Local energies of the interacting cluster chain

Each site n ∈ ℤ has a spin ½, with Pauli matrices Xₙ, Yₙ, Zₙ, and

H = Σₙ [−ZₙXₙ₊₁Zₙ₊₂ − 0.5 (Xₙ + XₙXₙ₊₁)].

Bound the ground-state energy per site, e, by Barta's inequality with Jastrow functions.

Bounds are rounded outwards (lower ones down, upper ones up). Gaps come from the printed bounds.

No pattern of turns by π about z, repeating every one or two sites, makes all off-diagonal elements negative. So replace each by minus its size, which gives an energy e′ ≤ e. The gaps below include e − e′. The ground state is then nonnegative, so for any ψ > 0, e′ is an average of the local energy Hψ/ψ per site over configurations, and at least its minimum.

For ψ = 1 the local energy is −2 on the repeated pattern ↑, −4/3 on ↑↑↓, −1.5 on ↑↑↑↓ and −1 on ↑↑↓↓, and a search of all patterns finds nothing lower than −2.

For ψ = Πₙ u^((1/2) ZₙZₙ₊₂), lowering Zₙ multiplies ψ by u^(−Zₙ₋₂ − Zₙ₊₂); lowering Zₙ and lowering Zₙ₊₁, by u^(−Zₙ₋₂ − Zₙ₋₁ − Zₙ₊₂ − Zₙ₊₃); lowering Zₙ and raising Zₙ₊₁, by u^(−Zₙ₋₂ + Zₙ₋₁ − Zₙ₊₂ + Zₙ₊₃) (with the values before the move).

pattern | local energy | at u = 10/9
↑ | −0.5u⁻⁴ − 1.5u⁻² | −1.5431
↑↑↓ | −0.5 − (5/6)u² | −1.5288
↑↑↑↓ | −0.5 − 0.25u⁻² − 0.75u² | −1.62843
↑↑↓↓ | −0.5(u² + u⁴) | −1.3794

Each piece of the local energy depends on at most six consecutive spins, so a configuration is a path through overlapping words, and the lowest is a cycle. The table shows a few, including the lowest from a search of them all, the pattern ↑↑↑↓, so e ≥ −1.6285.

A matrix-product state of bond dimension 32 gives e ≤ −1.189. Each row below optimizes one factor for every product of z components of its type and of even degree. The factors printed above were simplified, so a row of the same type can do better. A gap is the distance to −1.189 as a fraction of |e| ≈ 1.189.

products | factors | e ≥ | gap | some lowest patterns | time
pairs, distance ≤ 1 | 1 | −2 | 68% | ↑, ↑↓ | 0.01 s
pairs, distance ≤ 2 | 2 | −1.606 | 35% | ↑, ↑↓, ↑↑↑↓ | 0.01 s
pairs, distance ≤ 3 | 3 | −1.606 | 35% | ↑, ↑↓, ↑↑↑↓ | 0.01 s
pairs, distance ≤ 4 | 4 | −1.582 | 33% | ↑↑↓, ↑↓↓↓↓, ↑↑↑↓↓↓ | 0.03 s
pairs, distance ≤ 5 | 5 | −1.582 | 33% | ↑↑↓, ↑↓↓↓↓, ↑↑↑↓↓↓ | 0.03 s
pairs, distance ≤ 6 | 6 | −1.582 | 33% | ↑↑↑↑↓, ↑↓↓↓↓, ↑↑↑↑↓↓↓↓ | 0.2 s
degree ≤ 4, distance ≤ 5 | 15 | −1.536 | 29% | ↑, ↑↓, ↑↑↓ | 0.2 s
degree ≤ 4, distance ≤ 6 | 26 | −1.534 | 29% | ↑↑↑↓, ↑↑↓↓, ↑↓↓↓ | 0.9 s

So local energies and that state give −1.534 ≤ e ≤ −1.189. The lower bound comes from the optimized factors of the row “degree ≤ 4, distance ≤ 6”, by a separate certificate that is not printed. For comparison, locally translation-invariant density matrices on six spins give e ≥ −1.249 (0.1 s), a gap of 0.060, which is 5.8 times narrower than the 0.345 of local energies. Altogether, with those density matrices, −1.249 ≤ e ≤ −1.189.